Moment hierarchy for the transverse-field Ising ferromagnet on the doubly decorated body-centred cubic lattice, J = (−1, −1), h = 2

Spins 1/2 with Pauli matrices X, Y, Z sit on the infinite body-centred cubic lattice with two extra sites in a row on every bond. Its 3D cell has nine sites (A, B1 to B8), and B4(−1,−1,−1) is B4 shifted by (−1,−1,−1) cells. Each cell's twelve bonds form two symmetry classes:
class 1, J₁ = −1: A–B1, A–B2, A–B3, A–B4, A–B5, A–B6, A–B7, A–B8 (making eight-arm stars)
class 2, J₂ = −1: B1–B4(−1,−1,−1), B2–B3(1,0,0), B5–B8(0,1,0), B6–B7(0,0,−1) (making dimers)
H = Σ J ZᵢZⱼ − h Σ Xᵢ counts each bond once, with h = 2. Bound the ground-state energy per site, e.

Bounds and proved ranges are rounded outwards (lower ends down, upper ends up). Gaps and percentages come from the printed numbers.

Let z₁, z₂ be the means of ⟨ZZ⟩ over each class and x(A), x(B) those of ⟨X⟩ over each letter's sites. Then e = −(8/9)z₁ − (4/9)z₂ − (2/9)x(A) − (16/9)x(B). Squares give a first bound. Products are symmetrized, so that anticommuting strings cancel, and a string outside H is bounded by ±1.
Call A site 0 and B1, B2, B3, B4, B5, B6, B7, B8 sites 1 to 8, with T₁ = Z₀Z₁+Z₀Z₂+Z₀Z₃+Z₀Z₄+Z₀Z₅+Z₀Z₆+Z₀Z₇+Z₀Z₈ and T₂ = X₀. For V = −1.2 + 0.08 T₁ + T₂,
  0 ≤ V² = 1.44 − 0.192 T₁ − 2.4 T₂ + 0.0064 T₁² + 0.16 T₁T₂ + T₂².
On average T₁ = 8z₁, T₂ = x(A), T₁² ≤ 64, T₁T₂ = 0 and T₂² = 1, so −1.536 z₁ − 2.4 x(A) ≥ −2.8496.
Call B1 site 0 and A, B4(−1,−1,−1) sites 1 to 2, with T₁ = Z₀Z₁, T₂ = Z₀Z₂ and T₃ = X₀. For V = −1.2 + 0.42 T₁ + 0.25 T₂ + T₃,
  0 ≤ V² = 1.44 − 1.008 T₁ − 0.6 T₂ − 2.4 T₃ + 0.1764 T₁² + 0.21 T₁T₂ + 0.84 T₁T₃ + 0.0625 T₂² + 0.5 T₂T₃ + T₃².
On average T₁ = z₁, T₂ = z₂, T₃ = x(B), T₁² = 1, T₁T₂ ≤ 1, T₁T₃ = 0, T₂² = 1, T₂T₃ = 0 and T₃² = 1, so −1.008 z₁ − 0.6 z₂ − 2.4 x(B) ≥ −2.8889.
Multiplying by 5/54 and 20/27 and adding gives e ≥ −2.4038.

Any state bounds e from above. These repeat a unit along the given cell vectors, perhaps with commuting or disjoint gates on top, so that interval arithmetic can evaluate them on the infinite lattice.
optimized unit | repeated by | e ≤
nine unentangled spins | (1,0,0) (0,1,0) (0,0,1) | −2.1600
nine spins with 12 commuting gates exp(−iθSᶻSᶻ), one a bond, in local axes | (1,0,0) (0,1,0) (0,0,1) | −2.1907
one 9-site cluster | (1,0,0) (0,1,0) (0,0,1) | −2.1863
one 16-site and one 11-site cluster joined by three 4-site and one 2-site gate | (1,1,2) (1,0,0) (0,1,−1) | −2.1935

The matrix ⟨P†Q⟩ over any list of operators is positive semidefinite in every state. A ground state averaged over symmetries keeps its energy, so entries can be equated under translations and 48 point operations, and many vanish or coincide by spin symmetries and time reversal. Optimizing over the remaining entries, or moments, is a semidefinite program, whose dual certificate is verified in interval arithmetic. Lists are centred on A and B1, with 1 included, and reach is the sum of an operator's sites' distances from the centre, in bonds. For example, with A, B1, B2, B3 as sites 0 to 3, the matrix's real part includes
P \ Q | Z₀ | Z₁ | Z₂ | Z₃ | iY₀
Z₀ | 1 | z₁ | z₁ | z₁ | x(A)
Z₁ | z₁ | 1 | ⟨Z₁Z₂⟩ | ⟨Z₁Z₃⟩ | 0
Z₂ | z₁ | ⟨Z₁Z₂⟩ | 1 | ⟨Z₂Z₃⟩ | 0
Z₃ | z₁ | ⟨Z₁Z₃⟩ | ⟨Z₂Z₃⟩ | 1 | 0
iY₀ | x(A) | 0 | 0 | 0 | 1

rung | operators added (how many at each centre) | moments | e ≥ | relative gap to −2.1935 | uncertified z₁, z₂, x(A), x(B) | seconds
1 | X, Y, Z to reach 1 (27+9); H's own bond strings to reach 1 (8+2) | 25 | −2.2633 | 3.2% | 0.50, 0.44, 0.62, 0.84 | <0.1
2 | X, Y, Z to reach 3 (75+75); H's own bond strings to reach 5 (24+24) | 241 | −2.2285 | 1.6% | 0.50, 0.42, 0.57, 0.83 | 0.2
3 | other Pauli strings on bonds to reach 1 (64+16) | 386 | −2.2108 | 0.79% | 0.46, 0.39, 0.57, 0.84 | 0.4
4 | products of spins two steps apart to reach 2 (324+81) | 1051 | −2.2066 | 0.60% | 0.46, 0.38, 0.56, 0.85 | 3
5 | X, Y, Z to reach 5 (411+285); other Pauli strings on bonds to reach 5 (192+192) | 4259 | −2.2012 | 0.35% | 0.46, 0.38, 0.54, 0.84 | 44

Starting from rung 4's −2.2066, each group of operators is either dropped or extended by one shell, and the extensions' gains were used to choose rung 5:
operators | e ≥ if dropped | next reach (how many) | moments | e ≥ if extended
X, Y, Z | −2.2146 | 4 (243+117) | 1723 | −2.2037
H's own bond strings | −2.2071 | 7 (80+38) | 1350 | −2.2066
other Pauli strings on bonds | −2.2114 | 3 (128+80) | 1545 | −2.2057
products of spins two steps apart | −2.2108 | 4 (396+396) | 3197 | −2.2059
Dropping X, Y, Z costs most, 0.008 or 61% of that rung's gap. Of the extensions that were run, that of X, Y, Z gains most, 0.0029 or 22% of that rung's gap.

Rung 5 raises the −2.4038 worked out above to −2.2012, with a separate certificate that isn't printed. So −2.2012 ≤ e ≤ −2.1935, which is 0.0335 to 0.0412 below the unentangled state's −2.1600. Quantum Monte Carlo on 576 sites at temperature 1/10 gives an uncertified −2.1960 ± 0.0004. Minimizing and maximizing a mean under rung 4 and e ≤ −2.1935 bounds it too.
symmetry-averaged mean | rung 5, uncertified | best trial state | proved range
z₁ | 0.461 | 0.478 | 0.303 to 0.593
z₂ | 0.383 | 0.396 | 0.238 to 0.511
x(A) | 0.542 | 0.503 | not run
x(B) | 0.844 | 0.833 | 0.762 to 0.921
ZZ on A–B2(−1,0,0) (2 steps) | 0.400 | not run | 0.173 to 0.571
ZZ on A–A(1,0,0) (3 steps) | 0.598 | not run | 0.188 to 0.867
ZZ on A–B1(1,0,0) (4 steps) | 0.372 | not run | 0.093 to 0.571
ZZ on A–B1(−1,0,0) (4 steps) | 0.372 | not run | not run

At other values of h, rung 4 and a state with commuting gates, its repeating unit and angles chosen afresh for each row, give these bounds, beside the rung's uncertified means:
h | e ≥ | e ≤ | relative gap | z₁ | z₂ | x(A) | x(B) | ZZ on A–B2(−1,0,0)
0.5 | −1.3907 | −1.3906 | 0.0072% | 0.97 | 0.94 | 0.07 | 0.25 | 0.97
1 | −1.5620 | −1.5611 | 0.058% | 0.86 | 0.78 | 0.16 | 0.49 | 0.86
1.5 | −1.8390 | −1.8340 | 0.27% | 0.68 | 0.58 | 0.32 | 0.69 | 0.67
2.5 | −2.6452 | −2.6230 | 0.85% | 0.26 | 0.23 | 0.79 | 0.94 | 0.14
3 | −3.1164 | −3.1047 | 0.38% | 0.19 | 0.18 | 0.88 | 0.97 | 0.07
4 | −4.0852 | −4.0804 | 0.12% | 0.13 | 0.13 | 0.93 | 0.98 | 0.03